Bounds on the lowest ²A₁ and ⁴A₁ levels of LiHeH₂⁴⁺ (triangle with a tail, R = 1.25 bohr)

Three electrons move in the continuum around fixed nuclei: H(1), H(2) and He form an equilateral triangle of side R, and Li is a distance R beyond He, on the line from the triangle's centre, where R = 1.25. In atomic units Ĥ = h₁ + h₂ + h₃ + 1/r₁₂ + 1/r₁₃ + 1/r₂₃, with h = −∇²/2 − 1/r_H(1) − 1/r_H(2) − 2/r_He − 3/r_Li. Energies omit the nuclear repulsion, 1/1.25 + 2·2/1.25 + 6/1.25 + 2·3/2.4148 ≈ 11.285. The point group is C2v, with H(1) at (0, 0.63, −1.31), H(2) at (0, −0.63, −1.31), He at (0, 0, −0.23) and Li at (0, 0, 1.02). In each of the sectors ²A₁ (totally symmetric) and ⁴A₁, the levels are E₀ ≤ E₁ ≤ …, with each multiplet counted once. Enclose E₀.

Bounds are rounded outwards (lower ones and ρ down, upper ones up). Percentage gaps come from the printed numbers.

The simplest bound unites the centres. With the hydrogen-like g_A = −∇²/2 − 7/r_A, h = (1/7)g_H(1) + (1/7)g_H(2) + (2/7)g_He + (3/7)g_Li, so dropping the repulsion and filling each g's shells gives at least −55.125 for doublets (1s² 2s) and −36.75 for quartets (1s 2s 2p). The states of h below −1.23 are counted by the eigenvalues above 1 of its Birman–Schwinger kernel. Expanding that in 2024 Sturmians, with a bound on the rest, shows that eigenvalue number 28 is at most 0.975, so there are only 27: 12×a₁ + 6×b₂ + 6×b₁ + 3×a₂. Gaussian orbitals |i⟩ approximate those, and 2×b₂ + 2×b₁ + 3×a₁ more allow for correlation. Bounds on their residuals prove h ≥ Σ eᵢ|i⟩⟨i| − 1.23(1 − P), where P projects on all 34. These are the main ones used below, with their radius about the centre of charge, their mean inverse distance from each kind of centre (which shows where they sit) and their e:

orbital | √⟨r²⟩ | ⟨1/r_H(1)⟩ | ⟨1/r_He⟩ | ⟨1/r_Li⟩ | e
1a₁ | 1.05 | 0.46 | 1.02 | 2.72 | −7.079
2a₁ | 0.917 | 0.81 | 2.00 | 1.12 | −5.566
3a₁ | 1.57 | 1.12 | 0.99 | 0.63 | −3.594
1b₂ | 1.42 | 0.68 | 0.87 | 0.73 | −3.501
1b₁ | 1.4 | 0.54 | 0.86 | 0.81 | −3.398
4a₁ | 1.9 | 0.44 | 0.65 | 0.80 | −2.766
5a₁ | 2.2 | 0.45 | 0.71 | 0.76 | −2.434
6a₁ | 2.1 | 0.47 | 0.55 | 0.50 | −2.099
1a₂ | 2.1 | 0.46 | 0.55 | 0.50 | −2.093

Without repulsion a configuration has its bare energy, the sum of its e. Bazley's projection restores part of the repulsion: by Cauchy–Schwarz, 1/r₁₂ is at least the operator that is (Q r₁₂ Q)⁻¹ on a set Q of orbital pairs and 0 elsewhere. One use of it is to split Ĥ into pairs, as half the sum of hᵢ + hⱼ + 2/rᵢⱼ. Each term is then above −11.250 (³A₁) as a triplet and −11.719 (¹A₁) as a singlet. That gives (3/4)(−11.250 − 11.719) ≥ −17.227 for doublets, which have on average 3/2 pairs of each kind, and (3/2)(−11.250) ≥ −16.875 for quartets, whose three pairs are all triplets. With the three projected repulsions kept together, a state with an electron outside P is only known to lie above the other two electrons' bound plus that electron's −1.23. That is a ceiling on the bounds, at −12.794 − 1.23 = −14.024 for doublets and −11.931 − 1.23 = −13.161 for quartets. With all pairs in Q, the sectors with the lowest bounds are:

sector | lowest configuration | bare | configurations | E₀ ≥
²A₁ | (1a₁)² 2a₁ | −7.079 − 7.079 − 5.566 = −19.724 | 3559 | −16.745
²B₂ | (1a₁)² 1b₂ | −7.079 − 7.079 − 3.501 = −17.659 | 3272 | −15.048
²B₁ | (1a₁)² 1b₁ | −7.079 − 7.079 − 3.398 = −17.556 | 3272 | −14.854
²A₂ | (1a₁)² 1a₂ | −7.079 − 7.079 − 2.093 = −16.251 | 2987 | ceiling
⁴A₁ | 1a₁ 2a₁ 3a₁ | −7.079 − 5.566 − 3.594 = −16.239 | 1532 | −14.343
⁴B₂ | 1a₁ 2a₁ 1b₂ | −7.079 − 5.566 − 3.501 = −16.146 | 1504 | −14.157
⁴B₁ | 1a₁ 2a₁ 1b₁ | −7.079 − 5.566 − 3.398 = −16.043 | 1504 | −14.007
⁴A₂ | 1a₁ 2a₁ 1a₂ | −7.079 − 5.566 − 2.093 = −14.738 | 1444 | ceiling

The next bare energies in ²A₁ are 1a₁ (2a₁)² at −18.211, (1a₁)² 3a₁ at −17.752 and (1a₁)² 4a₁ at −16.924. The next bare energies in ⁴A₁ are 1a₁ 2a₁ 4a₁ at −15.411, 1a₁ 2a₁ 5a₁ at −15.079 and 1a₁ 2a₁ 6a₁ at −14.744. With Q limited to pairs of the lowest orbitals (40 s in all), the ceiling and the first two levels' bounds are:

orbitals | ²A₁ ceiling | E₀ ≥ | E₁ ≥ | ⁴A₁ ceiling | E₀ ≥ | E₁ ≥
2 | −14.149 | −16.995 | −16.514 | −13.217 | −15.582 | −14.754
3 | −14.143 | −16.949 | −15.793 | −13.193 | −14.730 | −14.464
4 | −14.141 | −16.947 | −15.789 | −13.193 | −14.730 | −14.464
6 | −14.119 | −16.918 | −15.778 | −13.192 | −14.461 | −14.397
9 | −14.109 | −16.897 | −15.734 | −13.185 | −14.433 | −14.055
13 | −14.105 | −16.883 | −15.719 | −13.180 | −14.410 | −13.683
27 | −14.095 | −16.866 | −15.699 | −13.177 | −14.395 | −13.655
30 | −14.084 | −16.837 | −15.666 | −13.171 | −14.371 | −13.643
34 | −14.024 | −16.745 | −15.607 | −13.161 | −14.343 | −13.617

For a normalized ψ of K symmetrized correlated Gaussians, λ = ⟨Ĥ⟩ is an upper bound and r = (Ĥ − λ)ψ is the residual. If λ < ρ ≤ E₁, then (Ĥ − E₀)(Ĥ − ρ) ≥ 0, which gives Temple's E₀ ≥ λ − ‖r‖²/(ρ − λ). Even with half its kinetic energy, h is certified to stay above −13.1. So with T the electrons' kinetic energy and any s > 0, Ĥ + c ≥ (T + s)/2 for c = 39.3 + s/2. Dividing the product by Ĥ + c discounts the residual's short wavelengths, and gives the weighted bound E₀ ≥ λ − μ(ρ + c)/(ρ − λ) for a certified μ ≥ 2⟨r|(T + s)⁻¹|r⟩. Both norms are rounded up far enough to cover the rounding of λ.

²A₁ has ρ = −15.607, s = 10 and c = 44.3:

K | λ | ‖r‖² | μ | Temple's bound | weighted bound | seconds
2 | −15.950 | 40.8 | 0.647 | −135.0 | −70.074 | 0.3
4 | −16.266 | 30.6 | 0.308 | −62.7 | −29.677 | 0.5
8 | −16.407 | 29.8 | 0.238 | −53.7 | −24.944 | 1.3
16 | −16.509 | 20.5 | 0.0979 | −39.3 | −19.624 | 3.0
32 | −16.549 | 12.2 | 0.0351 | −29.6 | −17.619 | 8.8
64 | −16.565 | 7.10 | 0.0114 | −23.98 | −16.907 | 28
128 | −16.5698 | 3.20 | 0.00274 | −19.90 | −16.6515 | 95

In the last row ρ − λ = 0.9628, so the weighted bound subtracts 0.00274·28.693/0.9628 ≤ 0.0817.

⁴A₁ has ρ = −13.617, s = 10 and c = 44.3:

K | λ | ‖r‖² | μ | Temple's bound | weighted bound | seconds
2 | −13.760 | 32.7 | 0.633 | −242.5 | −149.581 | 0.2
4 | −14.061 | 24.2 | 0.249 | −68.6 | −31.269 | 0.4
8 | −14.174 | 22.4 | 0.164 | −54.4 | −23.209 | 1
16 | −14.251 | 12.6 | 0.0641 | −34.2 | −17.354 | 2.7
32 | −14.280 | 8.44 | 0.0231 | −27.1 | −15.350 | 7.1
64 | −14.291 | 4.75 | 0.00696 | −21.34 | −14.608 | 25
128 | −14.2942 | 2.77 | 0.00168 | −18.39 | −14.3704 | 99

In the last row ρ − λ = 0.6772, so the weighted bound subtracts 0.00168·30.683/0.6772 ≤ 0.0762.

Here are the lower bounds together. In brackets is each one's gap to the best upper bound, relative to the ionization energy (the ion's ground energy, from a separate trial function, less this level's upper bound: −12.705 + 16.569 = 3.864 for ²A₁) and the mean electron repulsion (1.858 for ⁴A₁).

method | ²A₁ | ⁴A₁
united centres | −55.125 (998%) | −36.75 (1209%)
bare | −19.724 (82%) | −16.239 (105%)
pairs | −17.227 (17%) | −16.875 (139%)
Bazley, 34 orbitals | −16.745 (4.5%) | −14.343 (2.6%)
Temple | −19.90 (86%) | −18.39 (220%)
weighted | −16.6515 (2.1%) | −14.3704 (4.1%)
E₀ ∈ | [−16.6515, −16.5698] | [−14.343, −14.2942]

⁴A₁ − ²A₁ is in [2.2268, 2.3573], and the first row whose bound on ⁴A₁ proves that order is "bare". Adding at least 11.284 for the centres puts ²A₁ above −5.368, at least 3.854 above separated ground-state Li⁺ + He⁺ + H⁺ + H⁺ (at most −(3 − 5/16)² − 2 ≤ −9.222, by a screened 1s² trial function). Adding at least 11.284 for the centres puts ⁴A₁ above −3.059, at least 3.941 above separated ground-state Li²⁺ + He⁺ + H + H⁺ (−9/2 − 2 − 1/2 = −7). The lowest doublet is ²A₁, as the same methods give ²B₂ ≥ −15.048, ²B₁ ≥ −14.854 and at least −14.024 in every other sector. The lowest quartet is ⁴A₁, as the same methods give ⁴B₂ ≥ −14.157, ⁴B₁ ≥ −14.007 and at least −13.161 in every other sector. The last trial functions have these means, which are not bounds (Σ runs over the electrons or their pairs, and equivalent centres are averaged):

state | kinetic energy | r₁₂ | Σ1/rᵢⱼ | Σ1/r_H(1) | Σ1/r_He | Σ1/r_Li
²A₁ | 9.353 | 1.42 | 2.887 | 1.878 | 3.844 | 5.788
⁴A₁ | 9.305 | 1.94 | 1.858 | 2.363 | 3.854 | 4.342